Casimir bounds for spins 3/2 on a triakis octahedron

All 14 sites have spin s = 3/2. H = Σ J Sᵢ·Sⱼ over 36 bonds:
J = 2 on 2–3, 2–4, 2–6, 2–8, 2–12, 2–14, 4–6, 4–10, 4–12, 6–8, 6–10, 8–10, 8–12, 9–10, 10–12, 10–13
J = 1 on the path 3–4–…–9, 1–2, 1–4, 1–12, 2–7, 3–6, 4–13, 5–10, 6–9, 8–11, 8–14, 10–11, 11–12, 12–13, 12–14
Bound E₀, the lowest of its 2.7×10⁸ energies, by splitting H into solvable pieces.

Bounds are rounded outwards (lower ones down, upper ones up). Gaps, the slack and its shares come from the printed numbers.

If H is a sum of pieces, E₀ is at least the sum of their lowest eigenvalues. S(A) sums the spins on the sites A, so S(A)² = Σ s(s+1) + 2Σ Sᵢ·Sⱼ. Two such spins of sizes a and b, coupled to c (written a ⊗ b → c), have S(A)·S(B) = [c(c+1) − a(a+1) − b(b+1)]/2. Images are under the 8 symmetries generated by (1 7)(4 6)(8 12)(9 13) and (1 5)(2 10)(3 13)(6 12)(7 11)(9 14).

Minimizing each bond, E₀ ≥ −20×(3/2)×(3/2 + 1) − 16×2×(3/2)×(3/2 + 1) = −195. That would need S₂·S(1,3,4,6,7,8,12,14) = −8×3.75 = −30, below its minimum −19.5.

A star is a site with some of its neighbours. A linear program shares the couplings among stars:
  S₄·S(1,2,3,5,6,10,12,13) ≥ −(3/2)×(12 + 1) = −19.5 [4 images]
  S₂·S(1,3,6,8,14) ≥ −(3/2)×(15/2 + 1) = −12.75; likewise S₂·S(3,4,7,12,14), S₁₀·S(4,6,9,11,13) and S₁₀·S(5,8,9,12,13)
Pairs in several pieces get their full J: 2×1 = 2 on 2–3, 2–4, 4–6 (and pairs equivalent by symmetry). So E₀ ≥ −4×19.5 − 4×12.75 = −129. No weights do better: ⟨Sᵢ·Sⱼ⟩ = −2.25 on 1–2, 1–4, 2–4, 3–4; −3 on 2–3, 4–6 (and images) obeys all such inequalities at this energy. But it makes S(2,3,4,6)² = 15 + 2×(−2×3 − 4×2.25) = −15, below its minimum 0.

Adding triangles and tetrahedra:
  0.5 S(1,2,4,12)² ≥ 0; likewise S(2,6,7,8)², S(4,5,6,10)² and S(8,10,11,12)²
  0.5 S(2,3,4,6)² ≥ 0; likewise S(2,8,12,14)², S(4,10,12,13)² and S(6,8,9,10)²
  S₂·S(3,14) ≥ −(3/2)×(3 + 1) = −6; likewise S₁₀·S(9,13)
Pairs in several pieces get their full J: 2×1 = 2 on 2–3, 2–4, 4–6 (and pairs equivalent by symmetry). Subtract the squares' s(s+1) terms, 16×3.75 = 60. So E₀ ≥ −2×6 − 60 = −72. Bicliques such as S(2,4)·S(1,3,6,12) gain nothing.

S(A)², S(B)² and S(A)·S(B) commute, so mixed pieces are solvable too, bonded or not:
  S₂·S(1,3,4,6,7,8,12,14) + 0.13 S(1,3,4,6,7,8,12,14)² is least at 3/2 ⊗ 5 → 7/2: (−9) + 0.13×30 = −5.1 [2 images]
  0.5 S₄·S(2,3,6,10,12,13) + 0.13 S(2,3,6,10,12,13)² is least at 3/2 ⊗ 2 → 1/2: 0.5×(−4.5) + 0.13×6 = −1.47 [4 images]
  −0.26 S(1,4,12)·S(6,7,8) + 0.11 S(1,4,12)² + 0.11 S(6,7,8)² is least at 1/2 ⊗ 1/2 → 1: −0.26×0.25 + 0.11×0.75 + 0.11×0.75 = 0.1 [2 images]
  −0.26 S(2,3,4)·S(8,9,10) + 0.12 S(2,3,4)² + 0.12 S(8,9,10)² is least at 1/2 ⊗ 1/2 → 1: −0.26×0.25 + 0.12×0.75 + 0.12×0.75 = 0.115 [4 images]
  −0.26 S₃·S(1,4,12) + 0.13 S(1,4,12)² is least at 3/2 ⊗ 3/2 → 3: −0.26×2.25 + 0.13×3.75 = −0.0975 [8 images]
  −0.26 S₃·S₁₄ ≥ −0.26×(3/2)×(3/2) = −0.585; likewise S₉·S₁₃
Pairs in several pieces get their full J: 0.26 − 0.26 = 0 on 1–3, 1–6, 1–7, 3–9, 3–14; 3×0.26 + 0.22 = 1 on 1–4; 1 + 2×0.26 + 2×0.24 = 2 on 2–3; 1 + 0.5 + 2×0.26 + 0.24 − 0.26 = 2 on 2–4; 2×0.26 − 2×0.26 = 0 on 2–9, 3–8; 4×0.26 − 4×0.26 = 0 on 2–10, 4–8; 0.5 + 2×0.26 + 0.24 − 0.26 = 1 on 3–4; 2×0.5 + 4×0.26 + 0.22 − 0.26 = 2 on 4–6 (and pairs equivalent by symmetry). Subtract the squares' s(s+1) terms, 12.52×3.75 = 46.95. So E₀ ≥ −2×5.1 − 4×1.47 + 2×0.1 + 4×0.115 − 8×0.0975 − 2×0.585 − 46.95 = −64.32.

Any state's mean energy bounds E₀ from above. A collinear state with 2, 4, 8, 10 down frustrates 1–12, 2–4, 2–8, 3–6, 4–10, 5–6, 6–7, 6–9, 8–10, 11–12, 12–13, 12–14 and gives −12×4.5 − 12×2.25 + 8×2.25 + 4×4.5 = −45. In a coupled state Sᵢ acts as gᵢS(A) (projection theorem), with g = 1 at first. Joining A to B adds the energy K times the product S(A)·S(B), where K = Σ J gᵢgⱼ over the bonds between them:
  Align S(1,3,7,14) to 6: g = 1/4.
  Align S(4,8) to 3: g = 1/2.
  Align S(5,9,11,13) to 6: g = 1/4.
  Align S(6,12) to 3: g = 1/2.
  S(4,8) with S(6,12), 3 ⊗ 3 → 0: product (0 − 12 − 12)/2 = −12, K = 4×2×(1/2)×(1/2) = 2, energy −24.
  S(5,9,11,13) with S₁₀, 6 ⊗ 3/2 → 9/2: product (24.75 − 42 − 3.75)/2 = −10.5, K = 2×1×(1/4) + 2×2×(1/4) = 1.5, energy −15.75; g scales by (42 − 10.5)/24.75 = 14/11 and −3/11.
  S₂ with S(5,9,10,11,13), 3/2 ⊗ 9/2 → 6: product (42 − 3.75 − 24.75)/2 = 6.75, K = 0, energy 0; g scales by (3.75 + 6.75)/42 = 1/4 and 3/4.
  S(1,3,7,14) with S(2,5,9,10,11,13), 6 ⊗ 6 → 0: product (0 − 42 − 42)/2 = −42, K = 2×1×(1/4)×(1/4) + 2×2×(1/4)×(1/4) = 0.375, energy −15.75.
So E₀ ≤ −24 − 2×15.75 = −55.5, with S = 0.

method | certified E₀ | relative gap to −56.815
36 bonds | ≥ −195.000 | 243%
+ 1514 stars | ≥ −129.000 | 127%
+ 40 triangles and tetrahedra | ≥ −72.000 | 27%
+ 150 bicliques | ≥ −72.000 | 27%
22 pieces as above | ≥ −64.320 | 13%
best mixed pieces found on pairs, ≤ 6 connected sites, stars or bicliques (0.2 s) | ≥ −63.410 | 12%
SDP, ⟨O†O⟩ ≥ 0 for O linear in the spins (19 moments, <0.1 s) | ≥ −75.001 | 32%
SDP, O quadratic (626 moments, 0.6 s) | ≥ −57.641 | 1.5%
collinear | ≤ −45.000 | 21%
coupled | ≤ −55.500 | 2.3%
matrix-product state (80 multiplets kept, S = 0, 6 s) | ≤ −56.815 | 0

Uncertified ⟨Sᵢ·Sⱼ⟩, averaged over images, in the matrix-product state (coupled state in brackets): −2.30 (−2.63) on 1–2, −0.18 (0.00) on 1–4, −2.77 (−2.63) on 2–3, −0.02 (0.00) on 2–4, −0.13 (0.00) on 3–4, −2.84 (−3.00) on 4–6. The last split's slack, −56.815 + 64.32 = 7.505, divides among its pieces by how far their means in that state (from unrounded correlations) exceed their minima:
piece | mean | minimum | share with images
−0.26 S(2,3,4)·S(8,9,10) + 0.12 S(2,3,4)² + 0.12 S(8,9,10)² | 0.714 | 0.115 | 32%
0.5 S₄·S(2,3,6,10,12,13) + 0.13 S(2,3,6,10,12,13)² | −1.00 | −1.47 | 25%
−0.26 S₃·S(1,4,12) + 0.13 S(1,4,12)² | 0.08 | −0.0975 | 19%
−0.26 S(1,4,12)·S(6,7,8) + 0.11 S(1,4,12)² + 0.11 S(6,7,8)² | 0.80 | 0.1 | 19%
S₂·S(1,3,4,6,7,8,12,14) + 0.13 S(1,3,4,6,7,8,12,14)² | −4.93 | −5.1 | 5%
−0.26 S₃·S₁₄ | −0.553 | −0.585 | 1%
Rounding makes the shares total 101%.